Casimir bounds for Fe₇ as a pentagonal bipyramid

Sites 1…5 are Fe²⁺ (s = 2); sites 6, 7 are Fe³⁺ (s = 5/2). H = Σ J Sᵢ·Sⱼ over 15 bonds (model values, cm⁻¹):
J = 6 on 1–6, 1–7, 2–6, 2–7, 3–6, 3–7, 4–6, 4–7, 5–6, 5–7
J = 4 on 1–2, 1–5, 2–3, 3–4, 4–5
Bound E₀, the lowest of its 112,500 energies, by splitting H into solvable pieces.

Bounds are rounded outwards (lower ones down, upper ones up). Gaps, the slack and its shares come from the printed numbers.

If H is a sum of pieces, E₀ is at least the sum of their lowest eigenvalues. S(A) sums the spins on the sites A, so S(A)² = Σ s(s+1) + 2Σ Sᵢ·Sⱼ. Two such spins of sizes a and b, coupled to c (written a ⊗ b → c), have S(A)·S(B) = [c(c+1) − a(a+1) − b(b+1)]/2. Images are under the 20 symmetries generated by (2 5)(3 4), (6 7) and (1 2 3 4 5).

Minimizing each bond, E₀ ≥ −5×4×2×(2 + 1) − 10×6×2×(5/2 + 1) = −540. That would need S₆·S(1…5) = −5×7 = −35, below its minimum −27.5.

A star is a site with some of its neighbours. A linear program shares the couplings among stars:
  4 S₆·S(1…5) ≥ −4×(5/2)×(10 + 1) = −110; likewise S₇·S(1…5)
  2 S₁·S(2,5,6,7) ≥ −2×2×(9 + 1) = −40; likewise S₂·S(1,3,6,7), S₃·S(2,4,6,7), S₄·S(3,5,6,7) and S₅·S(1,4,6,7)
Pairs in several pieces get their full J: 2×2 = 4 on 1–2; 4 + 2 = 6 on 1–6 (and pairs equivalent by symmetry). So E₀ ≥ −2×110 − 5×40 = −420. No weights do better: ⟨Sᵢ·Sⱼ⟩ = −4.5 on 1–2, 1–5, 2–3, 3–4, 4–5; −5.5 on 1–6, 1–7, 2–6, 2–7, 3–6, 3–7, 4–6, 4–7, 5–6, 5–7 obeys all such inequalities at this energy. But it makes S(1,2,6)² = 20.75 + 2×(−4.5 − 2×5.5) = −10.25, below its minimum 0.75.

Adding triangles:
  2 S₆·S(1…5) ≥ −2×(5/2)×(10 + 1) = −55; likewise S₇·S(1…5)
  S(1,2,6)² ≥ (1/2)×(3/2) = 0.75 [10 images]
Pairs in several pieces get their full J: 2×2 = 4 on 1–2; 3×2 = 6 on 1–6 (and pairs equivalent by symmetry). Subtract the squares' s(s+1) terms, 10×8.75 + 20×6 = 207.5. So E₀ ≥ −2×55 + 10×0.75 − 207.5 = −310. Bicliques such as S(6,7)·S(1…5) gain nothing.

S(A)², S(B)² and S(A)·S(B) commute, so mixed pieces are solvable too, bonded or not:
  6 S₆·S(1…5) + 0.8 S(1…5)² is least at 5/2 ⊗ 9 → 13/2: 6×(−25) + 0.8×90 = −78 [2 images]
  −1.6 S₁·S(3,4) + 0.4 S(3,4)² is least at 2 ⊗ 4 → 6: −1.6×8 + 0.4×20 = −4.8 [5 images]
Pairs in several pieces get their full J: 2×1.6 + 0.8 = 4 on 1–2; 2×1.6 − 2×1.6 = 0 on 1–3 (and pairs equivalent by symmetry). Subtract the squares' s(s+1) terms, 12×6 = 72. So E₀ ≥ −2×78 − 5×4.8 − 72 = −252.

Any state's mean energy bounds E₀ from above. A collinear state with 6, 7 down frustrates 1–2, 1–5, 2–3, 3–4, 4–5 and gives −10×30 + 5×16 = −220. In a coupled state Sᵢ acts as gᵢS(A) (projection theorem), with g = 1 at first. Joining A to B adds the energy K times the product S(A)·S(B), where K = Σ J gᵢgⱼ over the bonds between them:
  Align S(1…5) to 10: g = 1/5, inner bonds 5×4×4 = 80.
  Align S(6,7) to 5: g = 1/2.
  S(1…5) with S(6,7), 10 ⊗ 5 → 5: product (30 − 110 − 30)/2 = −55, K = 10×6×(1/5)×(1/2) = 6, energy −330.
So E₀ ≤ 80 − 330 = −250, with S = 5.

method | certified E₀ | relative gap to −250.00
15 bonds | ≥ −540.00 | 116%
+ 107 stars | ≥ −420.00 | 68%
+ 10 triangles | ≥ −310.00 | 24%
+ 41 bicliques | ≥ −310.00 | 24%
7 pieces as above | ≥ −252.00 | 0.80%
SDP, ⟨O†O⟩ ≥ 0 for O linear in the spins (4 moments, <0.1 s) | ≥ −314.75 | 26%
SDP, O quadratic (29 moments, <0.1 s) | ≥ −250.56 | 0.22%
collinear | ≤ −220.00 | 12%
coupled | ≤ −250.00 | 0
matrix-product state (9 multiplets kept, S = 5, 0.6 s) | ≤ −249.999 | <0.001%

Uncertified ⟨Sᵢ·Sⱼ⟩, averaged over images, in the matrix-product state (coupled state in brackets): 4.00 (4.00) on 1–2, −5.50 (−5.50) on 1–6. The last split's slack, −250 + 252 = 2, divides among its pieces by how far their means in that state (from unrounded correlations) exceed their minima:
piece | mean | minimum | share with images
6 S₆·S(1…5) + 0.8 S(1…5)² | −77.0 | −78 | 100%
−1.6 S₁·S(3,4) + 0.4 S(3,4)² | −4.8 | −4.8 | 0%